Temple and Schur bounds for Mn₃ as a triangle

Sites 1, 3 are Mn⁴⁺ (s = 3/2); site 2 is Mn³⁺ (s = 2). H = Σ J Sᵢ·Sⱼ over 3 bonds (model values, cm⁻¹):
J = 70 on 1–2
J = 60 on 2–3
J = −10 on 1–3
Bound E(S), the lowest energy of total spin S, and find the ground state's spin.

Bounds are rounded outwards (lower ones down, upper ones up), and the terms of Schur's sum are rounded up. Errors and differences come from the printed numbers.

With S(…) summing spins, H is H₀ = −10 S₁·S₃ + 60 S(1,3)·S₂ plus V = 10 S₁·S₂. If S(1,3) has spin a, H₀ has Kambe's levels ε = −35 a(a+1) + 30 S(S+1) − 142.5. Also 10 S₁·S₂ ≥ −10×(3/2)×(2 + 1) = −45.

By Weyl, a sector's nth level is at least its nth ε − 45; ρ is this bound for n = 2. Its first Kambe state has ⟨H⟩ = η ≥ E, where each bond of V adds J × projection factors × the dot product of the groups it joins. V's squared elements w to other states follow from 6j symbols, and only nonzero ones are listed. Temple gives E ≥ η − Σw/(ρ − η) if η < ρ. The Schur complement gives E ≥ L if L < ρ and Σ w/(ε − 45 − L) ≤ η − L.

S = 1, 3 multiplets: a = 3 at ε = −502.5, 2 at −292.5, 1 at −152.5.
  η = −502.5 + 10×(1/2)×(−8) = −542.5, and ρ = −337.5.
  To a = 2 at −292.5: w = 10²×7/10 = 70
  Temple: E ≥ −542.5 − 70/205 ≥ −542.842.
  Schur: L = −542.841 works, as 70/205.341 ≤ 0.3409 ≤ 0.341.

S = 2, 4 multiplets: a = 3 at ε = −382.5, 2 at −172.5, 1 at −32.5, 0 at 37.5.
  η = −382.5 + 10×(1/2)×(−6) = −412.5, and ρ = −217.5.
  To a = 2 at −172.5: w = 10²×9/5 = 180
  Temple: E ≥ −412.5 − 180/195 ≥ −413.424.
  Schur: L = −413.419 works, as 180/195.919 ≤ 0.9188 ≤ 0.919.

Diagonalization certifies −542.81135 ≤ E(1) ≤ −542.81134. Errors from that upper end, relative to η − E ≈ −542.5 + 542.81134 = 0.31134, with Schur and Ritz keeping the lowest Kambe states exactly:
  Weyl: ≥ −547.5 (1506%)
  Temple: ≥ −542.842 (9.8%)
  1 state: ≥ −542.841 (9.5%), ≤ −542.5 (100%)
  2 states: ≥ −542.81141 (0.022%), ≤ −542.81068 (0.21%)
Second-order perturbation theory, −542.5 − 70/210 ≈ −542.833, is too low by 7.0% of η − E.

For other spins Weyl gives E(0) ≥ −397.5 from a = 2, E(3) ≥ −247.5 from a = 3, E(4) ≥ −7.5 from a = 3, and no less for the rest. So S = 1 is lowest, by between −413.419 + 542.81134 = 129.39234 and −412.5 + 542.81135 = 130.31135 cm⁻¹.